Weighted cluster bounds for the spinless t–V model on the sawtooth chain at n = 2/3

Spinless fermions move on an infinite one-dimensional lattice with sites A and B in each cell. Each cell's bonds, with the far end's cell offset in brackets, are of two types:
  α (base): A–A(1), with t = 1
  β (teeth): A–B, B–A(1), with t = 1.4
Coordination numbers are 4 for A, and 2 for B.

  H = Σ_bonds [−t T_ij + V n_i n_j],

with T_ij = c†_i c_j + h.c. and n_i = c†_i c_i. Here V = 1.5. There are n = 2/3 fermions per site, or 4/3 per cell, and e is the ground-state energy per site. How well do clusters of 2 to 14 sites bound e from below?

Bounds are rounded outwards (lower ones down, upper ones up), and levels are rounded down unless marked “about”. Unless stated otherwise, gaps and percentages come from the printed numbers.

Single bonds. Sharing each site's terms equally among its bonds writes H − μ Σ n_i, with μ = 8.7, as a sum of two-site operators h.
  α, 1 per cell (1 = A, 2 = A): h = −T_12 + 1.5 n_1 n_2 − 2.175(n_1 + n_2). With N = 0 to 2 fermions the lowest levels are 0, −3.175 and −2.85.
  β, 2 per cell (1 = A, 2 = B): h = −1.4 T_12 + 1.5 n_1 n_2 − 2.175 n_1 − 4.35 n_2. The levels are 0, −5.0353 and −5.025.
A cell has ⟨Σ n_i⟩ = 4/3, so e ≥ [−3.175 + 2 × (−5.0353) + 8.7 × 4/3]/2 = −0.8228.

Upper bounds come from trial states. Uncorrelated sites, filled at random, have energy 1. A Hartree–Fock state in a tripled cell (densities that differ by up to 0.22 on equivalent sites) gives e ≤ 0.03162. Matrix-product states of bond dimension 16, 40 and 100 give e ≤ 0.02411, 0.02404 and 0.02403. A gap is the distance from a lower bound to 0.02403, relative to the energy 1 − 0.02403 = 0.97597 gained over the uncorrelated sites.

Anderson's clusters. Averaging a ground state over the lattice's symmetries keeps its energy and gives equivalent terms equal means. So if a cluster operator h has the same total coefficient, for each type of term, as one cell of H − μ Σ n_i, then 2e − (4/3)μ = ⟨h⟩, which is at least the lowest level λ of h over all sectors of particle number. Each bound has its own best μ, and a cluster's means refer to a mixture of the lowest states of h with the right density. The table gives the lower bound on e when each total is shared equally, and when the shares are optimized. Sites are named by position, so B1 is site B of cell 1.
row | sites | shape | bonds | largest sector | equal weights | optimized | gap | seconds
(a) | A0 B0 A1 | triangle | 1α 2β | 3 | −0.08843 | −0.08843 | 12% | <0.1
(b) | A0 B0 A1 B1 | triangle, one dangling site | 1α 3β | 6 | −0.28796 | −0.08843 | 12% | <0.1
(c) | A0 B0 A1 B1 A2 | two triangles | 2α 4β | 10 | −0.12535 | −0.01965 | 4.5% | <0.1
(d) | A0 B0 A1 B1 A2 B2 | two triangles, one dangling site | 2α 5β | 20 | −0.24072 | −0.01965 | 4.5% | 0.1
(e) | A0 B0 A1 B1 A2 B2 A3 | three triangles | 3α 6β | 35 | −0.15945 | 0.00613 | 1.8% | 0.1
(f) | A0 B0 A1 B1 A2 B2 A3 B3 | three triangles, one dangling site | 3α 7β | 70 | −0.17041 | 0.00613 | 1.8% | 0.4
(g) | A0 B0 A1 B1 A2 B2 A3 B3 A4 | four triangles | 4α 8β | 126 | −0.17495 | 0.01078 | 1.4% | 0.3
(h) | A0 B0 A1 B1 A2 B2 A3 B3 A4 B4 | four triangles, one dangling site | 4α 9β | 252 | −0.13322 | 0.01083 | 1.4% | 1
(i) | A0 B0 A1 B1 A2 B2 A3 B3 A4 B4 A5 B5 | five triangles, one dangling site | 5α 11β | 924 | −0.10894 | 0.01477 | 0.95% | 3
(j) | A0 B0 A1 B1 A2 B2 A3 B3 A4 B4 A5 B5 A6 B6 | six triangles, one dangling site | 6α 13β | 3432 | −0.08794 | 0.01747 | 0.67% | 14
With equal weights (b), (c), (d), (e), (f), (g), (h) and (i) each lose to some smaller cluster. Optimized, (c) with 5 sites beats every equal-weight row.

Number the sites as listed, from 1. Row (b) has bonds α 13, β 12 23 34. Its optimized weights, at μ = 4.06, round to
  h = −T_13 − 1.4 T_12 − 1.4 T_23 + 1.5 n_1 n_3 + 1.5 n_1 n_2 + 1.5 n_2 n_3 − 2.03 n_1 − 2.03 n_3 − 4.06 n_2.
With 0, 1, 2, … fermions the lowest levels are about 0.00, −5.591, −5.591, −5.590, −3.62. The proved minimum gives e ≥ [−5.59079 + 4.06 × 4/3]/2 ≥ −0.08873. A separate certificate, not shown, has less rounded coefficients, and its own minimum over all particle numbers gives −0.08843.

Row (c) has bonds α 13 35, β 12 23 34 45. Its optimized weights, at μ = 4.56, round to
  h = −(T_13 + T_35)/2 − 1.33(T_12 + T_45)/2 − 1.47(T_23 + T_34)/2 + 1.5(n_1 n_3 + n_3 n_5)/2 + 0.71(n_1 n_2 + n_4 n_5)/2 + 2.29(n_2 n_3 + n_3 n_4)/2 − 1.64(n_1 + n_5)/2 − 2.92 n_3 − 4.56(n_2 + n_4)/2.
The levels are about 0.00, −3.98, −6.01, −6.119, −6.123, −4.62. The proved minimum gives e ≥ [−6.12290 + 4.56 × 4/3]/2 = −0.02145. A separate certificate with less rounded coefficients gives −0.01965.

Row (d) has bonds α 13 35, β 12 23 34 45 56. Its optimized weights, at μ = 4.558, round to
  h = −0.657 T_13 − 0.343 T_35 − 0.937 T_12 − 1.005 T_23 − 0.464 T_34 − 0.391 T_45 − 0.003 T_56 + 0.471 n_1 n_3 + 1.029 n_3 n_5 + 0.069 n_1 n_2 + 1.052 n_2 n_3 + 1.242 n_3 n_4 + 0.653 n_4 n_5 − 0.016 n_5 n_6 − 0.58 n_1 − 2.928 n_3 − 1.05 n_5 − 2.696 n_2 − 1.868 n_4 + 0.006 n_6.
The levels are about 0.00, −4.24, −6.01, −6.117, −6.117, −6.117, −4.62. The proved minimum gives e ≥ [−6.11665 + 4.558 × 4/3]/2 ≥ −0.01966. A separate certificate with less rounded coefficients gives −0.01965.

Row (g) has bonds α 13 35 57 79, β 12 23 34 45 56 67 78 89. In its certificate, at μ = 4.53, h is the sum over rows of the coefficient times the average of the operators.
operators | equal share | mean at equal shares (uncertified) | optimized coefficient, rounded
T_ij on α bonds, total −1:
  T_13, T_79 | 1/2 | 0.32 | −0.42
  T_35, T_57 | 1/2 | 0.20 | −0.58
T_ij on β bonds, total −2.8:
  T_12, T_89 | 1/4 | −0.02 | −0.69
  T_23, T_78 | 1/4 | 0.52 | −0.78
  T_34, T_67 | 1/4 | 0.46 | −0.63
  T_45, T_56 | 1/4 | 0.57 | −0.7
n_i n_j on α bonds, total 1.5:
  n_1 n_3, n_7 n_9 | 1/2 | 0.15 | 0.26
  n_3 n_5, n_5 n_7 | 1/2 | 0.04 | 1.24
n_i n_j on β bonds, total 3:
  n_1 n_2, n_8 n_9 | 1/4 | 0.81 | 0.08
  n_2 n_3, n_7 n_8 | 1/4 | 0.10 | 0.54
  n_3 n_4, n_6 n_7 | 1/4 | 0.10 | 1.02
  n_4 n_5, n_5 n_6 | 1/4 | 0.11 | 1.36
n_i on A, total −4.53:
  n_1, n_9 | 2/5 | 0.91 | −0.42
  n_3, n_7 | 2/5 | 0.20 | −2.33
  n_5 | 1/5 | 0.25 | −1.78
n_i on B, total −4.53:
  n_2, n_8 | 1/2 | 0.88 | −1.9
  n_4, n_6 | 1/2 | 0.80 | −2.63
The levels are about 0.00, −2.35, −3.87, −5.06, −5.97, −6.017, −6.019, −5.980, −5.71, −4.56. The proved minimum gives e ≥ [−6.01908 + 4.53 × 4/3]/2 = 0.01046. A separate certificate with less rounded coefficients gives 0.01078. Equal weights let ⟨n_1⟩ exceed ⟨n_3⟩ by 0.71, and the optimum brings both to about 0.42.

Reweighting (g) gains 0.18573, or 93% of its gap at equal weights. By the unrounded bounds of separate runs, reweighting only n_i gives 94% of that gain, only n_i n_j gives 89% and only T_ij gives 53%. Reweighting all but n_i gives 94%, all but n_i n_j gives 98% and all but T_ij gives 99%.

The gap 0.01325 of (g) splits among the terms of H by the difference of their uncertified means:
term | coefficient per site | mean in the bound | in the best trial state | part of the gap
T_ij on α bonds | −0.5 | 0.5704 | 0.5286 | 0.0209
T_ij on β bonds | −1.4 | 0.2248 | 0.2372 | −0.0174
n_i n_j on α bonds | 0.75 | 0.0758 | 0.0882 | 0.0093
n_i n_j on β bonds | 1.5 | 0.3692 | 0.3695 | 0.0005

Result: 0.01747 ≤ e ≤ 0.02403, a gap of 0.67%. The lower bound comes from row (j), by a separate certificate that is not shown.